Ca¹⁸⁺, lowest ¹Pᵉ state: a two-sided bound from Temple's inequality, and the terms that raise the lower bound

Electrons 1 and 2 move around a fixed nucleus of charge 20. Their distances from it are a and b, and from each other u, and ∇ acts on the coordinates of both. E is the lowest level with orbital angular momentum 1 and even parity whose spatial wave function is symmetric in 1 and 2. In units of 1/20 bohr and 400 hartree
  H = −∇²/2 + V, with V = −1/a − 1/b + 1/(20u).
The task is to bound E from both sides, without a basis set. Proved bounds are rounded outwards at each step, starting from unrounded values. The window and the final percentages come from the printed energies, and a number after “at most” is rounded up.

Use Hylleraas's coordinates s = a + b, t = a − b and u. Let p = ab, and let c = (a² + b² − u²)/(2ab) be the cosine of the angle at the nucleus. So V = 1/(20u) − s/p, and the configurations are |t| ≤ u ≤ s. The Cartesian coordinates x₁, y₁, x₂, y₂ are measured from the nucleus. The lowest state with angular momentum 0 about the z axis is unique and has no nodes beyond those that its symmetry forces, so it is χ times a function of s, t and u that is even in t, where χ = (x₁y₂ − y₁x₂)st. As ∇²χ = 0, ∇²(χf) = χΔf, where Δf = ∇²f + 2∇χ·∇f/χ. Then
  |∇s|² = 2, |∇t|² = 2, |∇u|² = 2, ∇s·∇t = 0, ∇s·∇u = s(1 − c)/u, ∇t·∇u = t(1 + c)/u, Δs = 4/s + 4s/p, Δt = 4/t − 4t/p, Δu = 12/u.

Let E₁ be the next level among states of this form, or the start of their continuum if there is none. On these states (H − E)(H − E₁) ≥ 0, as no level lies between. For a trial state with mean ⟨H⟩ < E₁ and variance σ² = ⟨H²⟩ − ⟨H⟩², that gives
  ⟨H⟩ − σ²/(E₁ − ⟨H⟩) ≤ E ≤ ⟨H⟩ (Temple's inequality).
E₁ may be replaced by a proved lower bound that is still above ⟨H⟩, but not by a variational estimate, which is too high. So first bound E₁ from below.

Leaving out the nonnegative term 1/(20u) can only lower each level. What is left is K = −∇²/2 − 1/a − 1/b. The two particles then move independently in hydrogen-like orbitals of energy −1/(2n²), and the two lowest states of this symmetry are 2p3p and 2p4p. This proves E₁ ≥ −0.15625.

To keep part of the repulsion, use Bazley's projection. For orthonormal states |i⟩ and the matrix U with entries ⟨i|u|j⟩, Cauchy–Schwarz gives 1/u ≥ Σ|i⟩(U⁻¹)ᵢⱼ⟨j|. Take the N lowest states of K. Then H is above an operator that is K + U⁻¹/20 on their span, and K on the rest.
  state | level of K | its row of U, up to the diagonal
  2p3p | −13/72 | 13.7896
  2p4p | −5/32 | −3.4012, 23.7050
E₁ is at least the smaller of the N × N matrix's second eigenvalue and the first level of K that is left out.
  N | second eigenvalue | first level left out
  2 | −0.1541 | −0.1450
With the exact U, N = 2 proves E₁ ≥ −0.1541.

The better of these is E₁ ≥ −0.1541. Now take ψ = χP exp(−S). For any function g,
  H(χg exp(−S)) = χ(Wg + ∇S·∇g − Δg/2) exp(−S), with W = V + ΔS/2 − |∇S|²/2.
The variance is the mean square of Hψ/ψ − ⟨H⟩, the deviation of the local energy. Each round shows how much of it lies in a few regions, but chooses its term by scanning a fixed list of 19 terms for P and 1 for S. A constant in a denominator is tried at two values, and the better is used. Terms are ranked by the lower bound that they give. The best term, one of the next four, the one with the lowest ⟨H⟩ and a few drawn at random are shortlisted and optimized more thoroughly, and the best of them is kept. A large variational calculation, which is no part of the proof, is done first to set the regions and the constants, to measure gains and to judge when to stop.
The tables below are only computed. Those of the shortlists use unrounded values, and leave out near-ties with the best. For each state that is kept, P is optimized again after S is rounded, and ⟨H⟩ and σ² are enclosed by quadrature with rigorous error bounds.

Start with S = 0.455s and P = 1. The local energy is
  W = 0.91/s + 0.05/u − 0.207025 − 0.09s/p,
so its mean and variance follow from those of its terms, which are shown rounded:
  term | mean | covariances with the terms so far
  1/s | 0.07000 | 0.0004083
  1/u | 0.09384 | 0.0005474, 0.001203
  s/p | 0.3850 | 0.002246, 0.002190, 0.02695
Then ⟨H⟩ ≈ −0.17328 and σ² ≤ 2.22×10⁻⁴. Temple's correction is at most 2.22×10⁻⁴/0.0191 ≤ 0.0117, which proves −0.1850 ≤ E ≤ −0.1732.

Round 1. Of six regions, which may overlap, those with the most variance are:
  region | probability | share of σ² | mean deviation there
  u < 8 | 15% | 37% | 0.019
  min(a, b) < 2 | 8% | 36% | −0.014
  s < 12 | 21% | 50% | 0.014
With S = αs, some shortlisted terms for P have these values of ∇S·∇g − Δg/2:
  g = t²u/s²: −2t²(3 + 2c)/(s²u) − 6u/s² − 2t²u/s⁴ + 8t²u/(s²p) + αt²(1 − c)/(su) − 4αt²u/s³
  g = t²: 4t²/p − 6
  g = u/(30 + u): −6/(u(30 + u)) + αs(1 − c)/(u(30 + u)) + 8/(30 + u)² − αs(1 − c)/(30 + u)² − 2u/(30 + u)³
  g = t²u: −2t²(4 + c)/u − 6u + 4t²u/p + αst²(1 − c)/u
  g = t²/s: −6/s + 6t²/(sp) − 2αt²/s²
With all the parameters optimized again for each shortlisted term:
  term | its coefficient | ⟨H⟩ | σ² | lower bound
  t²u/s² in P | 0.034 | −0.1760140 | 3.78×10⁻⁵ | −0.17774
  t² in P | 0.0039 | −0.1764763 | 1.52×10⁻⁵ | −0.177157
  u/(30 + u) in P | 1.3 | −0.1737710 | 1.79×10⁻⁴ | −0.18289
  u in S | −0.020 | −0.1739194 | 1.78×10⁻⁴ | −0.18290
  t²u in P | 0.00021 | −0.1761934 | 6.38×10⁻⁵ | −0.17908
  t²/s in P | 0.044 | −0.1763592 | 1.07×10⁻⁵ | −0.176842
Keep t²/s in P, although t² in P gives a lower ⟨H⟩. Rounded, S = 0.416s and P = 1 + 0.044t²/s.
Then ⟨H⟩ ≈ −0.1763556 and σ² ≤ 1.09×10⁻⁵. Temple's correction is at most 1.09×10⁻⁵/0.0222 ≤ 4.91×10⁻⁴, which proves −0.176847 ≤ E ≤ −0.176355.

Round 2. Of six regions, which may overlap, those with the most variance are:
  region | probability | share of σ² | mean deviation there
  u < 8 | 8% | 25% | 0.0041
  min(a, b) < 2 | 7% | 52% | 0.0007
  s < 12 | 12% | 33% | 0.0035
With S = αs, some shortlisted terms for P have these values of ∇S·∇g − Δg/2:
  g = u⁴: 4αsu²(1 − c) − 36u²
  g = t⁴u: −2t⁴(5 + 2c)/u − 20t²u + 8t⁴u/p + αst⁴(1 − c)/u
  g = t⁴: 8t⁴/p − 20t²
  g = u: αs(1 − c)/u − 6/u
With all the parameters optimized again for each shortlisted term:
  term | its coefficient | ⟨H⟩ | σ² | lower bound
  u⁴ in P | −0.00000014 | −0.1763441 | 1.08×10⁻⁵ | −0.176831
  t⁴u in P | 0.000000093 | −0.1765059 | 4.33×10⁻⁶ | −0.176699
  t⁴ in P | 0.0000023 | −0.1765189 | 3.19×10⁻⁶ | −0.176661
  u in P | 0.0021 | −0.1763506 | 1.07×10⁻⁵ | −0.176833
Keep t⁴ in P. Rounded, S = 0.41s and P = 1 + 0.044t²/s + 0.0000023t⁴.
Then ⟨H⟩ ≈ −0.1765203 and σ² ≤ 3.18×10⁻⁶. Temple's correction is at most 3.18×10⁻⁶/0.0224 ≤ 1.42×10⁻⁴, which proves −0.176663 ≤ E ≤ −0.176520.

Round 3. Of six regions, which may overlap, those with the most variance are:
  region | probability | share of σ² | mean deviation there
  u < 8 | 7% | 33% | 0.0021
  min(a, b) < 2 | 7% | 26% | 0.0010
  s < 12 | 11% | 30% | 0.0008
With S = αs, some shortlisted terms for P have these values of ∇S·∇g − Δg/2:
  g = s: −2/s − 2s/p + 2α
With all the parameters optimized again for each shortlisted term:
  term | its coefficient | ⟨H⟩ | σ² | lower bound
  u⁴ in P | no gain (meaning under about 1% of what is left to gain)
  s in P | −0.013 | −0.17653836 | 1.21×10⁻⁶ | −0.1765921
  u/(30 + u) in P | 0.16 | −0.17651266 | 2.94×10⁻⁶ | −0.1766438
  t²u/s² in P | −0.0028 | −0.17652196 | 3.03×10⁻⁶ | −0.176657
  t² in P | 0.0012 | −0.17654093 | 7.85×10⁻⁷ | −0.1765759
Keep t² in P. Rounded, S = 0.41s and P = 1 + 0.033t²/s + 0.0000022t⁴ + 0.0012t².
Then ⟨H⟩ ≈ −0.17653922 and σ² ≤ 8.33×10⁻⁷. Temple's correction is at most 8.33×10⁻⁷/0.0224 ≤ 3.72×10⁻⁵, which proves −0.1765765 ≤ E ≤ −0.1765392.

Round 4. Of six regions, which may overlap, those with the most variance are:
  region | probability | share of σ² | mean deviation there
  u < 8 | 7% | 34% | 0.0009
  s < 12 | 10% | 23% | −0.0003
  c > 0.6 | 10% | 39% | 0.0014
With S = αs, some shortlisted terms for P have these values of ∇S·∇g − Δg/2:
  g = s³: −12s − 6s³/p + 6αs²
With all the parameters optimized again for each shortlisted term:
  term | its coefficient | ⟨H⟩ | σ² | lower bound
  s³ in P | 0.0000019 | −0.17653561 | 8.75×10⁻⁷ | −0.1765746
  u in P | 0.0036 | −0.17654617 | 1.57×10⁻⁷ | −0.1765532
  s in P | 0.0096 | −0.17654317 | 7.03×10⁻⁷ | −0.1765745
  u/(30 + u) in P | 0.19 | −0.17654662 | 1.38×10⁻⁷ | −0.1765528
Keep u/(30 + u) in P. Rounded, S = 0.413s and P = 1 + 0.032t²/s + 0.0000022t⁴ + 0.00126t² + 0.19u/(30 + u).
Then ⟨H⟩ ≈ −0.176546660 and σ² ≤ 1.39×10⁻⁷. Temple's correction is at most 1.39×10⁻⁷/0.0224 ≤ 6.21×10⁻⁶, which proves −0.17655288 ≤ E ≤ −0.17654666.

Round 5. Of six regions, which may overlap, those with the most variance are:
  region | probability | share of σ² | mean deviation there
  min(a, b) < 2 | 7% | 39% | −0.00013
  s < 12 | 10% | 16% | 0.00002
  max(a, b) > 20 | 7% | 35% | 0.00027
With S = αs, some shortlisted terms for P have these values of ∇S·∇g − Δg/2:
  g = u²: 2αs(1 − c) − 14
With all the parameters optimized again for each shortlisted term:
  term | its coefficient | ⟨H⟩ | σ² | lower bound
  s³ in P | 0.0000024 | −0.17654438 | 1.52×10⁻⁷ | −0.1765511
  t⁴u in P | −0.000000016 | −0.17654692 | 1.19×10⁻⁷ | −0.1765522
  u² in P | 0.000024 | −0.17654654 | 1.35×10⁻⁷ | −0.1765525
Keep s³ in P, although t⁴u in P gives a lower ⟨H⟩. Rounded, S = 0.414s and P = 1 + 0.03t²/s + 0.00000243t⁴ + 0.00146t² + 0.19u/(30 + u) + 0.0000023s³.
Then ⟨H⟩ ≈ −0.176544314 and σ² ≤ 1.55×10⁻⁷. Temple's correction is at most 1.55×10⁻⁷/0.0224 ≤ 6.92×10⁻⁶, which proves −0.17655124 ≤ E ≤ −0.17654431.
In one more round, the best term closes less than a fifth of the gap from the last table's best bound to the large calculation's E, so stop here.

The best of these bounds are −0.17655124 ≤ E ≤ −0.17654666. The window is 4.6×10⁻⁶ wide, at most 8.9×10⁻⁵ of the binding energy below the continuum for this symmetry at −0.125. The large variational calculation gives E ≈ −0.17654756 and E₁ ≤ −0.1535 (computed). So 80% of the window lies below E, and a better bound on E₁ could cut Temple's correction by at most 3%.